A moment bootstrap for the Hubbard model on the square lattice at n = 2/3

Spin-½ electrons move on an infinite two-dimensional lattice. The bond vectors, in the lattice basis, are (1,0), (0,1). Each site has four bonds.

  H = −Σ_bonds t T_ij + Σ_sites U d_i,

with T_ij = Σ_σ (c†_iσ c_jσ + h.c.), n_i = n_i↑ + n_i↓ and d_i = n_i↑ n_i↓. Here t = 1 and U = 2. There are n = 2/3 electrons per site, and e is the ground-state energy per site. Which families of operators raise the lower bound on e most?

Bounds on e are rounded outwards (lower ones down, upper ones up). Gaps and percentages come from the rounded bounds.

For any operators O_a, the matrix ⟨O_a† O_b⟩ is positive semidefinite. The expectation values (moments) of a ground state averaged over the symmetries of H obey this. So the least energy of all symmetric moments that do, and that have the given density, is a lower bound, which a sum of squares certifies. Sites are named by position, so 10 is the site at (1,0). The equation of motion
  [c↑(11), H] = −[c↑(01) + c↑(10) + c↑(12) + c↑(21)] + 2 n↓(11) c↑(11)
suggests which O to try.

Positive density matrices on single bonds, kept throughout, give e ≥ −2.5104. At that optimum the amplitudes g = ⟨c†_i↑ c_j↑⟩ around a site have Σg² = 4 × 0.332² ≈ 0.441, above Pauli's limit ⟨n↑⟩(1 − ⟨n↑⟩) = 0.333 × 0.667 ≈ 0.222. Operators are taken from windows: those of radius 0 to 3, counted in bonds, around the sites 00 01 10 hold 3, 10, 21 and 36 sites. Taking as O every c_i and c†_i in the largest window gives −1.5491. That optimum has Σg² = 4 × 0.1939² ≈ 0.150. The site is empty, spin up, spin down or doubly occupied with probabilities 0.334, 0.3325, 0.3325 and 0.001, for which Cauchy–Schwarz allows 0.3325(√0.334 + √0.001)² ≈ 0.124, so no state has these moments. Adding b_iσ = (2n_i,−σ − 1)c_iσ gives −1.3924. With windows of radius 0, 1, 2 and 3 this bound is −2.4679, −1.5177, −1.4283 and −1.3924.

Upper bounds come from trial states. Uncorrelated sites, filled at random so as to minimize just the on-site terms, have energy 0. A Hartree–Fock state with no appreciable local spins and about equal densities on all sites gives e ≤ −1.2776. Separate strips holding 7/8 of the bonds, in matrix-product states of bond dimension 50, give e ≤ −1.1365. A gap is the distance from a lower bound to −1.2776, relative to the energy 1.2776 gained over the uncorrelated sites.

Each round now tries every remaining family and keeps the best. One-site operators fill the window of radius 2, and the others that of radius 1, which has 12 bonds. Here a pair i, j is a bond; a triple i, j, k is any three connected sites; l is two bonds from i; ñ_i = n_i − 1; S is the spin. Adjoints and all spin components are included. The 4-site ρ is the density matrix of the sites 00 01 10 11. A ground state also has ⟨[H, O]⟩ = 0, which is tried for number-conserving O of low degree whose equation needs no new moments. Trials above a size limit were skipped. Each entry is the rise of the rounded lower bound, in percent of the distance 0.1148 from −1.3924 to the upper bound, and 0 stands for anything under 0.05.
family | new moments at first | round 1 | round 2 | round 3 | round 4 | round 5 | round 6
{n_i, n_i², S_i, c†_i c_j} | 132 | 0 | 0 | 0.1 | 0.1 | 0 | 0
{c_i c_i, c_i c_j} | 48 | 0 | 0 | 0 | 0 | 0 | 0
ñ_i c_j | 111 | 2.6 | 1.0 | kept | kept | kept | kept
S_i c_j | 137 | 7.9 | kept | kept | kept | kept | kept
c†_i c_j c_j | 111 | 0.3 | 0.1 | 0.3 | 0.3 | 0.3 | kept
S_i S_j | 30 | 0 | 0 | 0 | 0 | 0 | 0
S_i b_j | 137 | 2.4 | 0.3 | 0.4 | 0.5 | kept | kept
ñ_i ñ_j c_k | 738 | 0 | 0 | 0.1 | not tried | not tried | not tried
c_i c_j c_k | 235 | 0 | 0 | 0.1 | 0.1 | 0 | 0
c_i c_l | 48 | 0 | 0 | 0 | 0.1 | 0 | 0
ñ_i c_l | 200 | 1.1 | 0.9 | 0.6 | kept | kept | kept
S_i S_l | 57 | 0 | 0 | 0 | 0 | 0 | 0
4-site ρ | 162 | 0.8 | 0.1 | 0.3 | 0.3 | 0.2 | 0.3
⟨[H, O]⟩ = 0 | 0 | no equations | no equations | no equations | no equations | no equations | 1.7
Once c†_i c_j c_j is in, the gain from ⟨[H, O]⟩ = 0 grows from 0% to 1.7%. Most of what S_i b_j offered in round 1 is also supplied by S_i c_j.

In the ladder each row adds to those above it. The last columns are some uncertified means at one optimum. Sums and limits use their unrounded values.
added | moments | largest matrix | seconds for this solve alone | lower bound | gap | d_i | T_ij | S_i·S_j | Σg² | its Cauchy–Schwarz limit
bonds only | 10 | 4 | <0.1 | −2.5104 | 96% | 0.073 | 1.328 | −0.141 | 0.441 | 0.214
c_i | 32 | 36 | <0.1 | −1.5491 | 21% | 0.001 | 0.776 | −0.248 | 0.150 | 0.124
b_i | 76 | 72 | 0.2 | −1.3924 | 9.0% | 0.054 | 0.750 | −0.141 | 0.141 | 0.204
S_i c_j | 213 | 96 | 0.4 | −1.3833 | 8.3% | 0.063 | 0.755 | −0.071 | 0.142 | 0.210
ñ_i c_j | 364 | 120 | 1 | −1.3822 | 8.2% | 0.065 | 0.756 | −0.069 | 0.143 | 0.210
ñ_i c_l | 683 | 154 | 3 | −1.3815 | 8.1% | 0.065 | 0.755 | −0.068 | 0.143 | 0.211
S_i b_j | 995 | 178 | 5 | −1.3809 | 8.1% | 0.065 | 0.756 | −0.069 | 0.143 | 0.211
c†_i c_j c_j | 1291 | 202 | 9 | −1.3806 | 8.1% | 0.065 | 0.756 | −0.069 | 0.143 | 0.211
⟨[H, O]⟩ = 0 | 1291 | 202 | 8 | −1.3786 | 7.9% | 0.069 | 0.758 | −0.067 | 0.144 | 0.213

From the bound −1.3786 after round 6, leaving out c_i costs 0.2178; b_i costs 0.0581; S_i c_j costs 0.0074; ñ_i c_j costs 0.0027; c†_i c_j c_j costs 0.0023; ⟨[H, O]⟩ = 0 costs 0.0020; ñ_i c_l costs 0.0005; S_i b_j costs 0.0004.

The gap 0.1010 of the best bound splits among the terms of H by the difference of their uncertified means:
term | coefficient per site | mean in the bound | in the best trial state | part of the gap
d_i | 2 | 0.0691 | 0.1111 | 0.084
T_ij | −2 | 0.7583 | 0.7499 | 0.017

Result: −1.3786 ≤ e ≤ −1.2776, a gap of 7.9%.